Young-diagram inequalities for an SU(3) strip with two sites, three triangles and one square per cell

For each n ∈ ℤ, the sites aₙ and bₙ have three states (colours), P swaps two sites, and

H = Σₙ [P(aₙ, bₙ) + P(bₙ, aₙ₊₁) + 2 P(aₙ, aₙ₊₁) + P(aₙ, bₙ₊₁) + P(bₙ, aₙ₊₂)].

Bound the ground-state energy per cell, e, in exact rationals.

Bounds and percentage ranges are rounded outwards (lower ends down, upper ends up), but values after ≈ are rounded to the nearest. The gap and percentages come from the printed bounds.

Averaged over n, let x = ⟨P(aₙ, bₙ) + P(bₙ, aₙ₊₁)⟩/2, y = ⟨P(aₙ, aₙ₊₁)⟩ and z = ⟨P(aₙ, bₙ₊₁) + P(bₙ, aₙ₊₂)⟩/2, so that e = 2x + 2y + 2z. A block here is two groups of sites, with one coupling inside each and one between them. The sum P(A) of all swaps in a group equals Σ(column − row) over the boxes of its Young diagram, which has at most three rows and is written by row lengths. The swaps across are P(A; B) = P(A ∪ B) − P(A) − P(B), and α⊗β → γ gives the diagrams of A, B and A ∪ B. A block's lowest level, averaged over its images under the lattice's symmetries, is a linear inequality on the means, and a linear program combines these.

Single bonds give x ≥ −1, y ≥ −1 and z ≥ −1, so e ≥ −2 − 2 − 2 = −6. Such blocks of three gain nothing in x, y and z alone.

Blocks of four sites:
- P(a₁, a₃; b₁, a₂) is least for [11]⊗[2] → [211], at −2 + 1 − 1 = −2, tied with [2]⊗[11] → [211] and [2]⊗[2] → [22], so x + 2y + z ≥ −2 (the last optimum had −4).
- P(a₁, a₃; b₁, b₂) is least for [11]⊗[2] → [211], at −2 + 1 − 1 = −2, tied with [2]⊗[11] → [211] and [2]⊗[2] → [22], so x + z ≥ −1 (was −2).
Then e = (x + 2y + z) + (x + z) ≥ −2 − 1 = −3. An optimal point is x = −1/2, y = −1/2, z = −1/2.

Blocks of five sites:
- 2P(b₁, b₂, b₃; a₂, a₃) + P(a₂, a₃) is least for [21]⊗[2] → [221], at 2(−2 − 0 − 1) + 1 = −5, tied with [3]⊗[11] → [311], so 8x + y + 4z ≥ −5 (was −13/2).
- P(b₁, a₂, a₄, b₄; a₃) is least for [22]⊗[1] → [221], at −2 − 0 = −2, tied with [31]⊗[1] → [311], so y + z ≥ −1.
Then e = (6/11)(x + 2y + z) + (2/11)(8x + y + 4z) + (8/11)(y + z) ≥ −12/11 − 10/11 − 8/11 = −30/11 ≈ −2.7273. An optimal point is x = −4/11, y = −7/11, z = −4/11.

Blocks of six sites:
- P(a₁, b₁, b₂, a₃, b₃; a₂) is least for [32]⊗[1] → [321], at 0 − 2 = −2, tied with [41]⊗[1] → [411], so 2x + 2y + z ≥ −2 (was −26/11).
- P(b₁, a₂, b₂, a₄, b₄; a₃) is least for [32]⊗[1] → [321], at 0 − 2 = −2, tied with [41]⊗[1] → [411], so x + 2y + 2z ≥ −2 (was −26/11).
Then e = (2/21)(8x + y + 4z) + (2/7)(2x + 2y + z) + (2/3)(x + 2y + 2z) ≥ −10/21 − 4/7 − 4/3 = −50/21 ≈ −2.3810. An optimal point is x = −8/21, y = −3/7, z = −8/21.

Bring in the uncoupled p = ⟨P(bₙ, bₙ₊₁)⟩, q = ⟨P(aₙ, aₙ₊₂)⟩, r = ⟨P(bₙ, bₙ₊₂)⟩ and t = ⟨P(aₙ, bₙ₊₂) + P(bₙ, aₙ₊₃)⟩/2, which must cancel in the end:
- 4P(a₁, b₁, b₂, a₃, b₃; a₂) + P(a₁, b₁, b₂, a₃, b₃) is least for [221]⊗[1] → [222], at 4(−3 + 2) + (−2) = −6, tied with [32]⊗[1] → [321], so 11x + 8y + 6z + 2p + q + r + t ≥ −6.
- 3P(b₁, b₂, b₃; a₂, a₃) − P(b₁, b₂, b₃) is least for [21]⊗[2] → [221], at 3(−2 − 0 − 1) − 0 = −9, tied with [3]⊗[11] → [311] and [3]⊗[2] → [32], so 12x + 6z − 2p − r ≥ −9.
- −2P(a₃, b₃; a₁) + P(a₃, b₃) is least for [11]⊗[1] → [21], at −2(0 + 1) + (−1) = −3, tied with [2]⊗[1] → [3], so x − 2q − 2t ≥ −3.
Then e = (8/47)(2x + 2y + z) + (31/47)(x + 2y + 2z) + (2/47)(11x + 8y + 6z + 2p + q + r + t) + (2/47)(12x + 6z − 2p − r) + (1/47)(x − 2q − 2t) ≥ −16/47 − 62/47 − 12/47 − 18/47 − 3/47 = −111/47 ≈ −2.3617. An optimal point is x = −17/47, y = −43/94, z = −17/47, p = 289/329, q = 289/329, r = 241/329, t = 145/329.

All two-group blocks of up to six among seven consecutive sites (ordered a₁, b₁, a₂, …), with 9 unknowns, stay at −111/47. The uncoupled p, q, r and t were picked with hindsight, by trying subsets of the means in this program's certificate.

From above, take products of antisymmetrized blocks. A swap is −1 inside one, and between blocks its mean is the chance of equal colours. Periods of 1, 2, 3 and 4 cells were searched.
- Single sites, repeated every two cells: give colour 1 to a₁, colour 2 to b₁, b₂ and colour 3 to a₂. Then x = 0, y = 0 and z = 0, so e ≤ 0.
- Pairs, repeated every two cells: antisymmetrize a₁a₂ in colours {1, 2}; give colour 3 to b₁, b₂. Then x = 0, y = (−1 + 1/2)/2 = −1/4 and z = 0, so e ≤ −1/2 = −0.5.
- Up to three sites, repeated every two cells: antisymmetrize a₂b₂a₃ in a singlet; give colour 1 to b₁. Then x = (2×1/3 − 2×1)/4 = −1/3, y = (1/3 − 1)/2 = −1/3 and z = 1/3, so e ≤ −2/3 ≈ −0.6667.

Numerically, weighted clusters of 9 sites certify e ≥ −1.967 (2 s), and a matrix-product state of bond dimension 32 certifies e ≤ −1.677 (2 s). The gap between the rational bounds −111/47 and −2/3 is 1.70, about 46% of the best upper bound's depth below the infinite-temperature energy of 2. By the numerical bounds, the rational lower bound's own error is 23 to 41% of that gap.

The matrix-product state has x = −0.258, y = −0.397, z = −0.184, p = 0.938, q = 0.745, r = 0.858 and t = 0.168 (uncertified). Its excess over −111/47, which includes its own error, is the sum of each inequality's slack times its multiplier:

inequality | slack | multiplier | product
2x + 2y + z ≥ −2 | 0.506 | 8/47 | 0.086
x + 2y + 2z ≥ −2 | 0.580 | 31/47 | 0.383
11x + 8y + 6z + 2p + q + r + t ≥ −6 | 2.529 | 2/47 | 0.108
12x + 6z − 2p − r ≥ −9 | 2.066 | 2/47 | 0.088
x − 2q − 2t ≥ −3 | 0.916 | 1/47 | 0.019

These products, from the rounded means, add up to 0.684.

With coupling J on the x and z bonds, e = 2Jx + 2y + 2Jz. Keep to coupled pairs. Other blocks then matter too:
- P(b₁, a₂, b₂, b₃, b₄; a₃) is least for [32]⊗[1] → [321], at 0 − 2 = −2, tied with [41]⊗[1] → [411], so 2x + y + 2z ≥ −2.

J | optimal x, y, z | e ≥
0 to 3/4 | 0, −1, 0 | −2
3/4 to 4/3 | −8/21, −3/7, −8/21 | −6/7 − (32/21)J
4/3 to 2 | −1/3, −1/3, −1/2 | −2/3 − (5/3)J
2 to 8 | −1/4, 0, −3/4 | −2J